The first gap of a non-separable three-dimensional optical lattice, without searching the zone

An atom in the infinite continuum has H = −(∂x² + 1.5∂y² + 1.5∂z²) + V, of period 2π in each coordinate, with

V = −0.8 C₁ − C₂ − C₃ − 0.1 C₄
C₁ = cos x
C₂ = cos y
C₃ = cos z
C₄ = cos x cos y cos z

All quantities are dimensionless, and Eₙ(k) is the nth Bloch level. Bound Δ = min E₂(k) − max E₁(k).

Bounds are rounded outwards (lower ones down, upper ones up). Percentages and bounds on Δ come from the printed numbers.

First compare with separable potentials. For factors in [−1, 1], a product falls short of 1 by at most the sum of their shortfalls, and is at most the mean of their squares. Both bounds are exact at the origin:

−2 + cos x + cos y + cos z ≤ C₄ ≤ 1/2 + (1/6) cos 2x + (1/6) cos 2y + (1/6) cos 2z
V ≥ V₋ = −0.05 − 0.8 cos x − (1/60) cos 2x − cos y − (1/60) cos 2y − cos z − (1/60) cos 2z
V ≤ V₊ = 0.2 − 0.9 cos x − 1.1 cos y − 1.1 cos z

Their bands are sums of one-dimensional bands, whose edges are periodic or antiperiodic levels. Leaving out the constants:

axis | V₋: band 1 starts above | V₋: band 2 starts above | V₊: band 1 ends below
x | −0.264 | 0.557 | −0.281
y | −0.289 | 0.780 | −0.258
z | −0.289 | 0.780 | −0.258

So E₁ ≤ 0.2 − 0.281 − 0.258 − 0.258 = −0.597 and, exciting along x, E₂ ≥ −0.05 + 0.557 − 0.289 − 0.289 = −0.071. That proves Δ ≥ 0.526.

Next put walls at x, y, z = ±π. Every Bloch state is allowed by free (Neumann) walls, and every state within hard (Dirichlet) walls obeys any Bloch condition. So at all k, E₂ is at least the second free level N₂, and E₁ at most the first hard level D₁. The box's states separate by parity. Term by term, V ≥ v = −(0.8×1 + 1×1 + 1×1 + 0.1×1) = −2.9.

The factor cosⁿ(x/2) vanishes on the walls, and has ⟨−∂x²⟩ = n²/(8n − 4) and ⟨cos hx⟩ = n!²/[(n − h)!(n + h)!]. The product with n = 2, 2 and 2 has kinetic energy 1/3 + 1/2 + 1/2, and ⟨C₁⟩ = 2/3, ⟨C₂⟩ = 2/3, ⟨C₃⟩ = 2/3 and ⟨C₄⟩ = 8/27. So D₁ ≤ −0.562.

N₂ is the least of the second all-even free level and the other parities' lowest ones.

In large bases of sines and cosines, Ritz's method and a Schur complement, with V ≥ −2.9 on the omitted functions, give:

walls | first function | its energy | lowest level | second level
free | 1 | 0 | [−0.849, −0.848] | [0.644, 0.645]
free | sin(z/2) | 0.875 | [0.237, 0.238] | –
free | sin(y/2) | 0.875 | [0.237, 0.238] | –
free | sin(x/2) | 0.65 | [−0.01278, −0.01277] | –
free | sin(y/2) sin(z/2) | 1.75 | [1.288, 1.289] | –
free | sin(x/2) sin(z/2) | 1.525 | [1.041, 1.042] | –
free | sin(x/2) sin(y/2) | 1.525 | [1.041, 1.042] | –
free | sin(x/2) sin(y/2) sin(z/2) | 2.4125 | [2.111, 2.112] | –
hard | cos(x/2) cos(y/2) cos(z/2) | −0.4125 | [−0.63264, −0.63263] | –

So N₂ ≥ −0.01278, from the sin(x/2) level, D₁ ≤ −0.63263, and Δ ≥ 0.61985. Conversely, E₂ ≤ −0.01277 at k = (1/2, 0, 0) and E₁ ≥ −0.63264 at (1/2, 1/2, 1/2), so Δ ≤ 0.61987. Reflected in the walls, a box's states are Bloch states, and here the walls lose nothing within the precision. Smaller bases, with at least one function for each level, fall short of that upper bound on Δ as follows.

kinetic energy up to | free functions | N₂ ≥ | D₁ ≤ | Δ ≥ | relative shortfall | time
1 | 9 | −1.71 | −0.41 | −1.30 | 310% | 33 ms
2.5 | 23 | −0.50 | −0.41 | −0.09 | 115% | 93 ms
5 | 53 | −0.031 | −0.620 | 0.589 | 5.0% | 36 ms
10 | 134 | −0.01279 | −0.63252 | 0.61973 | 0.023% | 40 ms
20 | 334 | −0.01278 | −0.63263 | 0.61985 | 0.0032% | 72 ms

Moving one pair of walls to 0 and 2π gives N₂ ≥ −0.806 and D₁ ≤ 0.173 for x; N₂ ≥ −0.762 and D₁ ≤ 0.379 for y; N₂ ≥ −0.762 and D₁ ≤ 0.379 for z. Each of these fails to separate the bands.